Two qubits with XX coupling, and one mode with anisotropic coupling

With Pauli matrices X, Y, Z and an untruncated oscillator a, in units of a's quantum,
H = 1.5(Z₁ + Z₂) + 0.25X₁X₂ + a†a + [(X₂ − 0.5iY₂)a† + h.c.].
Bound the ground energy E from below, by sums of squares and by constraints on the ground state's moments.

Bounds are rounded outwards (lower ones down, upper ones up). Gaps and percentages come from the printed numbers, unless stated otherwise.

H is real and commutes with Z₁Z₂(−1)^(a†a). A Ritz state with up to 10 quanta gives E ≤ −3.151284, which is S ≈ 0.141 below the uncoupled level at −3.010. Dropping the square A†A with A = X₂ − 0.5iY₂ + a leaves −1.25 + 1.5Z₁ + 0.5Z₂ + 0.25X₁X₂, so E ≥ −3.2656, a gap of 0.81 S.

Any other squares A†A may be dropped too, if what remains acts on the qubits alone. Letting A combine a, a† and qubit operators of the same symmetry gives −3.1637, closing 89% of that gap. Further terms in A, the best pair first, with the runners-up in brackets:
Z₁Z₂a and Z₁Z₂a†: −3.1562, 96% closed (in their place, the pair with Z₂a would reach about −3.1563 and that with Y₁Y₂a −3.1613).

Pruned and rounded, such a certificate is H = R + Σ Qᵢⱼvᵢ†vⱼ, with Q positive semidefinite and given by its lower triangle:
v = (X₂, Z₁X₂, iZ₁Y₂, a, a†, Z₁Z₂a, Z₁Z₂a†),
Q = [0.135; −0.077, 0.268; 0.257, −0.502, 1.056; −0.023, 0.007, −0.036, 0.007; 0.039, −0.007, 0.051, −0.007, 0.013; 0.126, −0.507, 0.933, −0.013, 0.007, 0.967; 0.039, −0.007, 0.051, −0.007, 0.013, 0.007, 0.013].
Expanding reproduces H's terms with oscillators, here up to adjoints:
X₂a: −0.023 + 0.039 + 0.933 + 0.051 = 1
iY₂a: 0.507 − 0.007 = 0.5
a†a: 0.007 + 0.013 + 0.967 + 0.013 = 1
Z₁X₂a: 0.007 − 0.007 = 0
iZ₁Y₂a: −0.126 + 0.039 + 0.036 + 0.051 = 0
a²: −0.007 + 0.007 = 0
Z₁Z₂a²: −0.007 + 0.007 = 0
Z₁Z₂a†a: −2·0.013 + 2·0.013 = 0
What remains is R = −1.485 + 1.654Z₁ + 0.496Z₂ + 0.25X₁X₂ + 0.488Z₁Z₂, whose lowest eigenvalue gives E ≥ −3.162. This short version closes 91% of the first gap.

Allowing every A that is linear in the oscillator is the same as minimizing ⟨H⟩ over moments of degree 2 with all ⟨A†A⟩ ≥ 0, and gives −3.1562. An eigenstate also has ⟨[H, O]⟩ = 0, which that optimum violates. Of the most violated cases, these four gain most, with shares from unrounded bounds:
[H, X₂a] = −1 − 0.5Z₂ − X₂a + 3iY₂a + Z₂a² − Z₂a†a has the mean 0.012. Imposed alone, it closes 2.1% of what is left.
[H, Z₁X₂a] = −Z₁ − 0.5Z₁Z₂ − 0.5iY₁a − Z₁X₂a + 3iZ₁Y₂a + Z₁Z₂a² − Z₁Z₂a†a has the mean −0.011. Imposed alone, it closes 1.9% of what is left.
[H, iZ₁Y₂a] = −0.5Z₁ − Z₁Z₂ + 3Z₁X₂a − iZ₁Y₂a − 2(Z₁Z₂a² + Z₁Z₂a†a) has the mean −0.012. Imposed alone, it closes under 1% of what is left.
[H, iY₂a] = −0.5 − Z₂ + 3X₂a − iY₂a − 0.5X₁Z₂a − 2(Z₂a² + Z₂a†a) has the mean 0.011. Imposed alone, it closes under 1% of what is left.
A ground state has ⟨O†[H, O]⟩ ≥ 0 as well, since O cannot lower its energy. One case limits the fourth moment:
O = a²: ⟨2X₂a†²a − iY₂a†²a + 2a†²a²⟩ ≤ 0.

In the table O runs over the products whose commutator fits the degree, and ⟨Oᵢ†[H, Oⱼ]⟩ is a positive matrix.
constraints | moments | lower bound | gap/S | time
degree 2: squares | 27 | −3.1562 | 0.035 | 10 ms
and [H, O] | 27 | −3.1525 | 0.0086 | 20 ms
and O†[H, O] | 27 | −3.15207 | 0.0056 | 50 ms
degree 4: squares alone | 65 | −3.1562 | 0.035 | 40 ms
and O†[H, O] for O = a² | 65 | −3.15142 | 9.6e-4 | 30 ms
and [H, O] | 65 | −3.151337 | 3.8e-4 | 40 ms
and O†[H, O] | 65 | −3.151301* | 1.2e-4 | 0.1 s
*Proved, but the solver was too inaccurate to tell whether these constraints give more.
Squares of degree 4 alone gain nothing, as their quartic terms cannot cancel. The solver's residuals are bounded with the ground state's ‖aᵏψ‖ ≤ 1.5ᵏ, which follows from taking those powers for O. Maximizing ⟨H⟩ under the last row's constraints gives E ≤ −3.151249 with no trial state.

With ⟨H⟩ held below the Ritz bound, the sixth row encloses these moments of the equal mixture of ground states:
moment | first row's optimum (uncertified) | proved
⟨Z₁⟩ | −0.993 | [−0.9929, −0.9928]
⟨Z₂⟩ | −0.850 | [−0.8572, −0.8564]
⟨X₁X₂⟩ | −0.113 | [−0.1114, −0.1112]
⟨X₂a⟩ | −0.401 | [−0.3767, −0.3756]
⟨iY₂a⟩ | 0.167 | [0.1585, 0.1588]
⟨a²⟩ | 0.485 | [0.4550, 0.4560]
⟨a†a⟩ | 0.270 | [0.244, 0.246]